Ground-state bootstrap of a star of double wells

On the whole of ℝ⁴, with ħ = 1, H = ½(p_x² + p_y² + p_z² + p_w²) + V and
  V = −0.5(x² + y² + z² + w²) + (x⁴ + y⁴ + z⁴ + w⁴) + 0.1[(x − y)⁴ + (x − z)⁴] + 2xw.
Bound the ground energy E₀ on both sides.

Bounds, including derived ones, are rounded outwards (lower ones down, upper ones up). Widths and growth factors come from the printed numbers.

Expanded, V = 1.2x⁴ − 0.4x³y − 0.4x³z + 0.6x²y² + 0.6x²z² − 0.4xy³ − 0.4xz³ + 1.1y⁴ + 1.1z⁴ + w⁴ − 0.5x² + 2xw − 0.5y² − 0.5z² − 0.5w². The ground state is invariant under (x, y, z, w) → (−x, −y, −z, −w) and (y, z) → (z, y). The partial derivatives of V are
  V_x = 4.8x³ − 1.2x²y − 1.2x²z + 1.2xy² + 1.2xz² − 0.4y³ − 0.4z³ − x + 2w
  V_y = −0.4x³ + 1.2x²y − 1.2xy² + 4.4y³ − y
  V_z = −0.4x³ + 1.2x²z − 1.2xz² + 4.4z³ − z
  V_w = 4w³ + 2x − w
Stationarity, ⟨[H, O]⟩ = 0, gives
  O = xp_x: ⟨p_x²⟩ = 4.8⟨x⁴⟩ − 1.2⟨x³y⟩ − 1.2⟨x³z⟩ + 1.2⟨x²y²⟩ + 1.2⟨x²z²⟩ − 0.4⟨xy³⟩ − 0.4⟨xz³⟩ − ⟨x²⟩ + 2⟨xw⟩
  O = yp_y: ⟨p_y²⟩ = −0.4⟨x³y⟩ + 1.2⟨x²y²⟩ − 1.2⟨xy³⟩ + 4.4⟨y⁴⟩ − ⟨y²⟩
  O = wp_w: ⟨p_w²⟩ = 4⟨w⁴⟩ + 2⟨xw⟩ − ⟨w²⟩
  O = xp_y − yp_x: −0.4⟨x⁴⟩ − 3.6⟨x³y⟩ + 1.2⟨x²yz⟩ + 3.2⟨xy³⟩ − 1.2⟨xyz²⟩ + 0.4⟨y⁴⟩ + 0.4⟨yz³⟩ − 2⟨yw⟩ = 0
  O = xp_z − zp_x: −0.4⟨x⁴⟩ − 3.6⟨x³z⟩ + 1.2⟨x²yz⟩ − 1.2⟨xy²z⟩ + 3.2⟨xz³⟩ + 0.4⟨y³z⟩ + 0.4⟨z⁴⟩ − 2⟨zw⟩ = 0
  O = xp_w − wp_x: −4.8⟨x³w⟩ + 1.2⟨x²yw⟩ + 1.2⟨x²zw⟩ − 1.2⟨xy²w⟩ − 1.2⟨xz²w⟩ + 4⟨xw³⟩ + 0.4⟨y³w⟩ + 0.4⟨z³w⟩ + 2⟨x²⟩ − 2⟨w²⟩ = 0
So E₀ = ⟨ε⟩, with ε = 3.6x⁴ − 1.2x³y − 1.2x³z + 1.8x²y² + 1.8x²z² − 1.2xy³ − 1.2xz³ + 3.3y⁴ + 3.3z⁴ + 3w⁴ − x² + 4xw − y² − z² − w².

Every state has ⟨O†O⟩ ≥ 0, and the ground state also has ⟨O†[H, O]⟩ ≥ 0, as O cannot lower its energy. For O = ∂_x + W, with a polynomial W, these are ⟨P⟩ ≥ 0 and ⟨N⟩ ≥ 0, where
  P = xV_x + W² − W_x, N = ½V_xx − 2WV_x + 0.5|∇W|², and likewise in the other variables.

From below:
  O = ∂_x + 1.4x − 0.2y − 0.2z + 0.8w: P₁ = 4.8x⁴ − 1.2x³y − 1.2x³z + 1.2x²y² + 1.2x²z² − 0.4xy³ − 0.4xz³ + 0.96x² − 0.56xy − 0.56xz + 4.24xw + 0.04y² + 0.08yz − 0.32yw + 0.04z² − 0.32zw + 0.64w² − 1.4
  O = ∂_y − 0.2x + 1.2y + 0.1w: P₂ = −0.4x³y + 1.2x²y² − 1.2xy³ + 4.4y⁴ + 0.04x² − 0.48xy − 0.04xw + 0.44y² + 0.24yw + 0.01w² − 1.2
  O = ∂_z − 0.2x + 1.2z + 0.1w: P₃ = −0.4x³z + 1.2x²z² − 1.2xz³ + 4.4z⁴ + 0.04x² − 0.48xz − 0.04xw + 0.44z² + 0.24zw + 0.01w² − 1.2
  O = ∂_w + 0.8x + 0.1y + 0.1z + 1.2w: P₄ = 4w⁴ + 0.64x² + 0.16xy + 0.16xz + 3.92xw + 0.01y² + 0.02yz + 0.24yw + 0.01z² + 0.24zw + 0.44w² − 1.2
  ε − 0.5P₁ − 0.5P₂ − 0.5P₃ − 0.5P₄ = 1.2x⁴ − 0.4x³y − 0.4x³z + 0.6x²y² + 0.6x²z² − 0.4xy³ − 0.4xz³ + 1.1y⁴ + 1.1z⁴ + w⁴ − 1.84x² + 0.44xy + 0.44xz − 0.04xw − 1.245y² − 0.05yz − 0.08yw − 1.245z² − 0.08zw − 1.55w² + 2.5
This is 0.67 plus a sum of squares, whose exact Gram matrix has size 11.
Hence E₀ ≥ 0.67.

From above:
  O = ∂_x + 2.8x + 0.3w: N₅ = −26.88x⁴ + 6.72x³y + 6.72x³z − 2.88x³w − 6.72x²y² + 0.72x²yw − 6.72x²z² + 0.72x²zw + 2.24xy³ − 0.72xy²w + 2.24xz³ − 0.72xz²w + 0.24y³w + 0.24z³w + 12.8x² − 1.2xy − 1.2xz − 10.6xw + 0.6y² + 0.6z² − 1.2w² + 3.465
  O = ∂_y + 2.8y + 0.1w: N₆ = 2.24x³y + 0.08x³w − 6.72x²y² − 0.24x²yw + 6.72xy³ + 0.24xy²w − 24.64y⁴ − 0.88y³w + 0.6x² − 1.2xy + 12.2y² + 0.2yw + 3.425
  O = ∂_z + 2.8z + 0.1w: N₇ = 2.24x³z + 0.08x³w − 6.72x²z² − 0.24x²zw + 6.72xz³ + 0.24xz²w − 24.64z⁴ − 0.88z³w + 0.6x² − 1.2xz + 12.2z² + 0.2zw + 3.425
  O = ∂_w + 0.3x + 0.1y + 0.1z + 2.9w: N₈ = −2.4xw³ − 0.8yw³ − 0.8zw³ − 23.2w⁴ − 1.2x² − 0.4xy − 0.4xz − 11xw + 0.2yw + 0.2zw + 11.8w² + 3.76
  −ε − 0.18N₅ − 0.17N₆ − 0.17N₇ − 0.16N₈ = 1.2384x⁴ − 0.3904x³y − 0.3904x³z + 0.4912x³w + 0.552x²y² − 0.0888x²yw + 0.552x²z² − 0.0888x²zw − 0.3456xy³ + 0.0888xy²w − 0.3456xz³ + 0.0888xz²w + 0.384xw³ + 0.8888y⁴ + 0.1064y³w + 0.128yw³ + 0.8888z⁴ + 0.1064z³w + 0.128zw³ + 0.712w⁴ − 1.316x² + 0.484xy + 0.484xz − 0.332xw − 1.182y² − 0.066yw − 1.182z² − 0.066zw − 0.672w² − 2.3898
This is −3.62 plus a sum of squares, whose exact Gram matrix has size 10.
Hence E₀ ≤ 3.62.

Give weight 1 to x, y, z and w and weight 2 to each momentum. Both conditions, for all O up to a total weight, and stationarity, for products of two such O, form a semidefinite program in the moments. Its least and greatest ⟨H⟩ bound E₀, and its duals are checked exactly. The width between the bounds is relative to the zero-point energy, E₀ − min V ≈ 3.37.

constraints | free moments | lower | upper | width | seconds
⟨V⟩ with position moments only | 29 | −1.2467 | none | — | 0.05
weight 2, without ⟨O†[H, O]⟩ ≥ 0 | 26 | 0.88 | none | — | 0.07
weight 2 (19 operators) | 26 | 0.88 | 3.35 | 0.73 | 0.1
weight 3 (55 operators) | 88 | 2.102 | 2.36 | 0.077 | 0.9
weight 4 (140 operators) | 228 | 2.12315 | 2.1320 | 0.0026 | 24

Trial states give E₀ ≤ 2.28 (Hartree product) and E₀ ≤ 2.12336 (15 oscillator states a variable). The bootstrap's upper bound passes the first at weight 4.

With constraints left out at weight 3, each bound's distance from the opposite end of the best interval, [2.12315, 2.12336], grows by the factor in brackets:

restriction | lower | upper
momenta appear in no product | 2.086 (×1.7) | 3.26 (×4.8)
⟨O†[H, O]⟩ ≥ 0 only to weight 2, stationarity kept | 0.88 (×58) | 3.35 (×5.2)
⟨O†O⟩ only to weight 2 | 0.88 (×58) | 3.35 (×5.2)
no O of weight 3 acts on y or z | 1.59 (×25) | 2.96 (×3.5)
no O of weight 3 acts on w | 1.72 (×19) | 2.52 (×1.7)

The same constraints bound other means. The further columns are uncertified.

mean of | certified at weight 3 | a loose optimum at weight 2, without ⟨O†[H, O]⟩ ≥ 0 | Hartree product state
x² | [0.301, 0.401] | 0.6129 | 0.28
y² | [0.287, 0.318] | 0.44 | 0.30
w² | [0.33, 0.47] | 0.74 | 0.33
xy | [0.019, 0.074] | 0.11 | 0 within 10⁻⁴
zw | [−0.063, 0.001] | −0.099 | 0 within 10⁻⁴
x⁴ | [0.26, 0.38] | 0.3872 | 0.21
p_x² | [0.91, 1.09] | 0.71 | 0.92

The loose optimum has ⟨x⁴⟩/⟨x²⟩² = 1.03, while the true ratio is in [1.6, 4.2]. O = x + 0.25y + 0.25z − 0.94w − 0.14x³ − 0.01x²y − 0.01x²z has zero mean, ⟨O[H, O]⟩ ≤ 0.8996 and ⟨O²⟩ ≥ 0.7701, so E₁ − E₀ ≤ 1.169 (diagonalization gives 0.925). The variance of w is at least 0.33, so the dipole sum rule makes its polarizability at least 4 × 0.33² ≥ 0.435.